The electric field gradient at S in carbon disulfide from energy bounds alone

Carbon disulfide, CS₂, is linear, in the order S–C–S along z. It has S–C = 1.56 Å. Ĥ is the Coulomb Hamiltonian of 16 electrons (22 more are frozen) in 11 orbitals: 5σg² 4σu² 6σg² 5σu² 2πu⁴ 2πg⁴ of Hartree–Fock (RHF) in cc-pVDZ, and the lowest 3 of the 4 virtual combinations closest to the STO-3G space. Its rounded integrals define a finite-basis problem, not the continuum one. Energies are in mEh, with totals counted from E(RHF) = −832.926 Eh. The Fock levels are 5σg −1145 (55% on S), 4σu −1023 (66% on S), 6σg −678 (83% on S), 5σu −580 (77% on S), 2πu −524 (57% on S), 2πg −372 (100% on S), 3πu 152 (56% on C) and 7σg 371 (62% on S). Percentages are uncertified weights of orbitals on sets of like atoms and, below, of vectors in excitations i → a of the RHF determinant (only the largest are listed).

ψ is the lowest of 1231 ¹Ag states (in D₂h), and A is the electric field gradient at S, Σq(3z² − r²)/r⁵ over all other charges q, about that nucleus, averaged over the 2 such atoms (in a.u.). Operators are projected on these states. Enclose ⟨A⟩ in ψ from the concavity of the lowest energy of Ĥ + λA, using a sharp floor under the second level and these trial states, found anew at each λ in fixed orbitals: Ritz vectors in the Hartree–Fock determinant's Krylov spaces. Bounds are rounded outwards. Widths are taken from the printed bounds; other table entries, intermediate steps and diagnostics use unrounded values.

As exceptions, the worked example's bounds on ⟨A⟩, its δ, each λ* and ratios quoted in the text come from the printed numbers. The Ritz bound U is rounded up, and Temple's L down.

Shell by shell, RHF gives 0.504 (nuclei and frozen electrons) − 2×0.244 (5σg) − 2×0.178 (4σu) − 2×0.715 (6σg) − 2×1.376 (5σu) + 4×0.514 (2πu) + 4×0.909 (2πg) ≈ 1.17. A's spectrum lies between A₋ = −8 and A₊ = 9.1. With ψ as a trial state, the lowest ¹Ag level of Ĥ + λ(A − 1.2) obeys E₀(λ) ≤ E₀(0) + λ(⟨A⟩ − 1.2). So ⟨A⟩ is enclosed by a Ritz bound U ≥ E₀(0) and Temple's L = E − σ²/(β − E) ≤ E₀(±λ), where E and σ are a trial state's mean energy and spread. β is the second level (at λ = 0, 85% 2πu → 3πu) rounded down, and is proved by an untimed Cholesky factorization after lifting the lowest state. λ is in mEh per a.u.

Krylov 4 (4 functions) has U = −95.67. At λ = 20, L = −102.734 − 66.517²/(245 + 102.734) ≈ −115.46, so ⟨A⟩ ≥ 1.2 + (−115.46 + 95.67)/20 ≈ 0.2. At λ = −20, L = −95.920 − 51.587²/(241 + 95.920) ≈ −103.82, so ⟨A⟩ ≤ 1.2 + (−95.67 + 103.82)/20 ≈ 1.7.
λ | E | σ | β | L | ⟨A⟩
−100 | −159.34 | 79.1 | 156 | −179.20 | ≤ 2.1
−50 | −108.76 | 57.1 | 220 | −118.68 | ≤ 1.7
−20 | −95.92 | 51.6 | 241 | −103.82 | ≤ 1.7
−10 | −94.92 | 52.6 | 245 | −103.08 | ≤ 2.0
−5 | −95.07 | 53.9 | 246 | −103.59 | ≤ 2.8
0 | −95.67 | 55.6 | 247 | −104.69 | –
5 | −96.72 | 57.7 | 247 | −106.42 | ≥ −1.0
10 | −98.25 | 60.3 | 247 | −108.78 | ≥ −0.2
20 | −102.73 | 66.5 | 245 | −115.46 | ≥ 0.2
50 | −128.55 | 89.9 | 227 | −151.27 | ≥ 0.0
100 | −215.62 | 130 | 121 | −265.51 | ≥ −0.5

Summed over excited states, the uncertified curvature −E₀″(0) is χ = 2×0.769²/484 (56% 2πg² → 3πu²) + 2×1.54²/485 (51% 2πu → 3πu) + 2×0.730²/731 (37% 2πg² → 3πu²) + 2×1.03²/770 (59% 6σg → 7σg) + … ≈ 0.0195. If the uncertainty δ = U − L(0) = 9.02 and χ stayed constant, ±λ would give a width of 2δ/λ + χλ, which is least, 1.2, at λ* = √(18.04/0.0195) ≈ 30. Of the actual 1.5, rounding aside, about 58% comes from the errors of L, 28% from curvature and the rest from the error of U. Upper bounds E cannot replace L: doing so at λ = ±2 would claim [1.017, 1.053], and miss the true 0.994.

For each trial space, trying round λ in a range set by λ*, the excitation gap and A's spread, and with the width in units of 0.176, the distance from RHF's 1.170 to the uncertified true 0.994:
trial | dimension | ms each | δ | λ* | best λ tried | lower | upper | width
RHF | 1 | <0.1 | 520 | 230 | 50, −100 | A₋ | A₊ | 97
Krylov 2 | 2 | 4 | 85 | 93 | ±50 | −1.7 | 3.6 | 30
Krylov 4 | 4 | 9 | 9.0 | 30 | ±20 | 0.2 | 1.7 | 8.5
Krylov 6 | 6 | 13 | 1.5 | 12 | ±10 | 0.70 | 1.21 | 2.9
Krylov 8 | 8 | 18 | 0.16 | 4.1 | ±5 | 0.91 | 1.08 | 0.97
Krylov 12 | 12 | 25 | 0.0011 | 0.34 | ±0.5 | 0.986 | 1.001 | 0.085

From Krylov 4 to Krylov 12, δ shrinks 8200-fold and the width 100-fold. The RHF value, 1.17001, is first excluded by Krylov 8, and Krylov 12 proves that correlation in this space lowers ⟨A⟩ by 0.169 to 0.185 a.u. ⟨A⟩ is positive, as Krylov 4 is the first to prove. Of the uncertified shift, −0.176, changes of occupation (chiefly 6σg −0.012, 2πu −0.071, 2πg −0.070, 3πu +0.146 and 7σg +0.027) supply −0.041. The other −0.135 is off-diagonal, A_pq times the density matrix, with its largest terms from 2πu–3πu (4×0.652×(−0.0400) ≈ −0.10), 5σg–7σg (2×0.665×(−0.0182) ≈ −0.024) and 6σg–7σg (2×1.33×(−0.00626) ≈ −0.017).

Varying S–C, with new orbitals but λ kept near its best value above, Krylov 12 gives:
S–C | RHF value | β − U | δ | λ | lower | upper
1.40 Å | 0.14 | 440 | 0.00036 | ±0.2 | 0.0390 | 0.0466
1.56 Å | 1.17 | 345 | 0.0011 | ±0.5 | 0.986 | 1.001
1.80 Å | 2.73 | 239 | 0.012 | ±1 | 2.310 | 2.355
2.10 Å | 4.63 | 146 | 0.17 | ±2 | 3.87 | 4.09
2.50 Å | 6.6 | 106 | 0.32 | ±2 | 6.01 | 6.37

So ⟨A⟩ rises at each step from 1.40 Å to 2.50 Å.